Local energies of the spin-1 Ising–Heisenberg two-leg ladder with single-ion anisotropy and rhombic anisotropy

Each cell n ∈ ℤ has spins aₙ and bₙ of length 1 (ħ = 1), and

H = Σₙ [aᶻₙaᶻₙ₊₁ + bᶻₙbᶻₙ₊₁ + 1.5 aₙ·bₙ − (aᶻₙ)² − (bᶻₙ)² − 0.1 [(aˣₙ)² − (aʸₙ)² + (bˣₙ)² − (bʸₙ)²]].

Bound the ground-state energy per cell, e, by Barta's inequality with Jastrow functions.

Bounds are rounded outwards (lower ones down, upper ones and ⟨H⟩ up). Gaps come from the printed bounds.

Turning every aₙ by π about z leaves no positive off-diagonal element. The ground state is then nonnegative, so for any ψ > 0, e is an average of the local energy Hψ/ψ per cell over configurations, and at least its minimum. For spins of length s and z component m, put ψ = φ Π √binomial(2s, s + m). A step from m to m ± 1 then contributes s ∓ m in place of a square root. A pattern lists the sites in the order a₁, b₁, a₂, … and repeats. In patterns, +, 0 and − are m = 1, 0 and −1.

For φ = 1 the local energy is 1.3 on ++, −1.6 on +0, −4.7 on +−, −1.5 on 00, −5.65 on +0−+ and −8.7 on +−−+, and a search of all patterns finds nothing lower than −8.7.

For φ = Πₙ u^((aᶻₙ)² + (bᶻₙ)²), lowering aᶻₙ and raising bᶻₙ multiplies φ by u^(−2aᶻₙ + 2bᶻₙ + 2); lowering aᶻₙ twice, by 1; lowering bᶻₙ twice, by 1 (with the values before the move).

pattern | local energy | at u = 2
++ | 1.3 | 1.3000
+0 | −1.6 | −1.6000
+− | −1.7 − 3u⁻² | −2.4500
00 | −1.5u² | −6.0000
+−00 | −1.85 − 1.5u⁻² − 0.75u² | −5.2250
+−−+ | −5.7 − 3u⁻² | −6.4500

Each piece of the local energy depends on at most three consecutive spins, so a configuration is a path through overlapping words, and the lowest is a cycle. The table shows a few, including the lowest from a search of them all, the pattern +−−+, so e ≥ −6.45.

For φ = Πₙ u^((aᶻₙ)² + (bᶻₙ)²) v^(aᶻₙbᶻₙ) w^(bᶻₙaᶻₙ₊₁), lowering aᶻₙ and raising bᶻₙ multiplies φ by u^(−2aᶻₙ + 2bᶻₙ + 2) v^(aᶻₙ − bᶻₙ − 1) w^(−bᶻₙ₋₁ + aᶻₙ₊₁); lowering aᶻₙ twice, by v^(−2bᶻₙ) w^(−2bᶻₙ₋₁); lowering bᶻₙ twice, by v^(−2aᶻₙ) w^(−2aᶻₙ₊₁).

pattern | local energy | at u = 10/9, v = 4/9, w = 7/4
++ | 1.5 − 0.2v⁻²w⁻² | 1.1694
+0 | −0.1 − 1.5w | −2.7250
+− | −1.5 − 3u⁻²vw² − 0.2v²w² | −4.9285
00 | −1.5u²v⁻¹ | −4.1667
++−− | −2.5 − 0.2v⁻²w² | −5.6008
+−00 | −1.75 − 1.5u⁻²v − 0.1v² − 0.375(u²v⁻¹w⁻² + u²v⁻¹w²) | −5.8400
+−−+ | −5.5 − 3u⁻²vw⁻² − 0.2v²w⁻² | −5.8656

With words of four spins, the search finds no cycle below the pattern +−−+, so e ≥ −5.8656.

A matrix-product state of bond dimension 16 gives e ≤ −5.8059. Each row below optimizes one factor for every product of z components of its type and of even degree. Distances count places in the order above. The factors printed above were simplified, so a row of the same type can do better. A gap is the distance to −5.8059 as a fraction of that bound's depth below the infinite-temperature energy of −4/3.

products | factors | e ≥ | gap | some lowest patterns | ⟨H⟩ in ψ | time
one site | 2 | −6.403 | 13% | 00, +−−+ | −2.705 | 0.01 s
pairs, distance ≤ 1 | 4 | −5.862 | 1.3% | ++−−, +−00, +−−+ | −4.431 | 0.02 s
pairs, distance ≤ 2 | 6 | −5.853 | 1.1% | +−00, +−−+, 00−+ | −4.993 | 0.02 s
pairs, distance ≤ 3 | 8 | −5.837 | 0.70% | +++−, ++−+, +−−+ | −5.028 | 0.1 s
degree ≤ 4, distance ≤ 1 | 6 | −5.842 | 0.81% | 00, −+, ++−− | −4.581 | 0.01 s
degree ≤ 4, distance ≤ 2 | 16 | −5.832 | 0.58% | 00, −+, +−−+ | −5.110 | 0.08 s

So local energies and that state give −5.832 ≤ e ≤ −5.8059. The lower bound comes from the optimized factors of the row “degree ≤ 4, distance ≤ 2”, by a separate certificate that is not printed. For comparison, locally translation-invariant density matrices on five spins give e ≥ −5.8092 (0.4 s), a gap of 0.0033, which is 7.9 times narrower than the 0.0261 of local energies. Altogether, with those density matrices, −5.8092 ≤ e ≤ −5.8059.